Symmetry sectors of spinless fermions on a graph of five sites and six bonds

The bonds ⟨ij⟩ are 1–2, 1–3, 2–3, 2–4, 3–4, 3–5. N fermions have H = Σ [V nᵢnⱼ − t(cᵢ†cⱼ + cⱼ†cᵢ)]. Enclose the lowest eigenvalue E₀, and find its symmetry, for
  (a) N = 3; t = 1; V = 1
  (b) N = 3; t = −1; V = −1

Bounds are rounded outwards (lower ones down, upper ones up), and the distance from E₀ to the levels of any other sector is rounded down.

(a) Label each site by its occupation, and order the creation operators by site. A symmetry relabels them, and reordering gives a sign. Split the 10 states by their sign under the site swap (1 4). In a sector, the amplitudes of a few configurations fix the rest, and each row below gives Hψ at one of them.

Sector (+), on 11100, 11001, 10101, 01101: [[3, −1, 0, 0], [−1, 1, −1, 1], [0, −1, 2, −1], [0, 2, −2, 2]]. Each diagonal entry, less the sizes of the rest of its row, gives the start of a Gershgorin disc: 2, −2, 0, −2. So no level is below −2.

Sector (−), on 11100, 11010, 11001, 10110, 10101, 10011: [[3, −1, −1, 1, 0, 0], [−2, 2, 0, −1, 0, 0], [−1, 0, 1, 0, −1, −1], [2, −1, 0, 2, 0, 1], [0, 0, −1, 0, 2, −1], [0, 0, −2, 1, −2, 0]]. Its characteristic polynomial is x⁶ − 10x⁵ + 27x⁴ + 7x³ − 120x² + 152x − 56 = (x − 2)(x² − 6x + 4)(x³ − 2x² − 5x + 7). At x = −2.07 − u, x³ − 2x² − 5x + 7 is −(u³ + 8.21u² + 16.1347u + 0.0895…), which has no zero for u ≥ 0, and at x = −2.06 it has the other sign, about 0.071. The factor x² − 6x + 4 first vanishes at 3 − √5 ≈ 0.76 and x − 2 vanishes at 2. So the lowest root lies between −2.07 and −2.06.

So −2.07 ≤ E₀ ≤ −2.06, in sector (−). Every level of the other sector is at least 0.06 higher. A bound from the fully symmetric sector alone would have been false.

(b) Split the 10 states by their sign under the site swap (1 4).

Sector (+), on 11100, 11001, 10101, 01101: [[−3, 1, 0, 0], [1, −1, 1, −1], [0, 1, −2, 1], [0, −2, 2, −2]]. Its polynomial is x⁴ + 8x³ + 17x² + 5x − 2. At x = −4.47 − u, it is u⁴ + 9.88u³ + 29.6054u² + 24.69…u + 0.0446…, and at x = −4.46 it is about −0.20. So the lowest root lies between −4.47 and −4.46.

Sector (−), on 11100, 11010, 11001, 10110, 10101, 10011: [[−3, 1, 1, −1, 0, 0], [2, −2, 0, 1, 0, 0], [1, 0, −1, 0, 1, 1], [−2, 1, 0, −2, 0, −1], [0, 0, 1, 0, −2, 1], [0, 0, 2, −1, 2, 0]]. Its polynomial is x⁶ + 10x⁵ + 27x⁴ − 7x³ − 120x² − 152x − 56 = (x + 2)(x² + 6x + 4)(x³ + 2x² − 5x − 7). At x = −3 − u, x³ + 2x² − 5x − 7 is −(u³ + 7u² + 10u + 1). The factor x² + 6x + 4 first vanishes at −3 − √5 ≈ −5.24 and x + 2 vanishes at −2. The lowest root is −3 − √5 ≈ −5.2361.

So E₀ = −3 − √5 ≈ −5.2361, in sector (−). Every level of the other sector is at least 0.76 higher. A bound from the fully symmetric sector alone would have been false.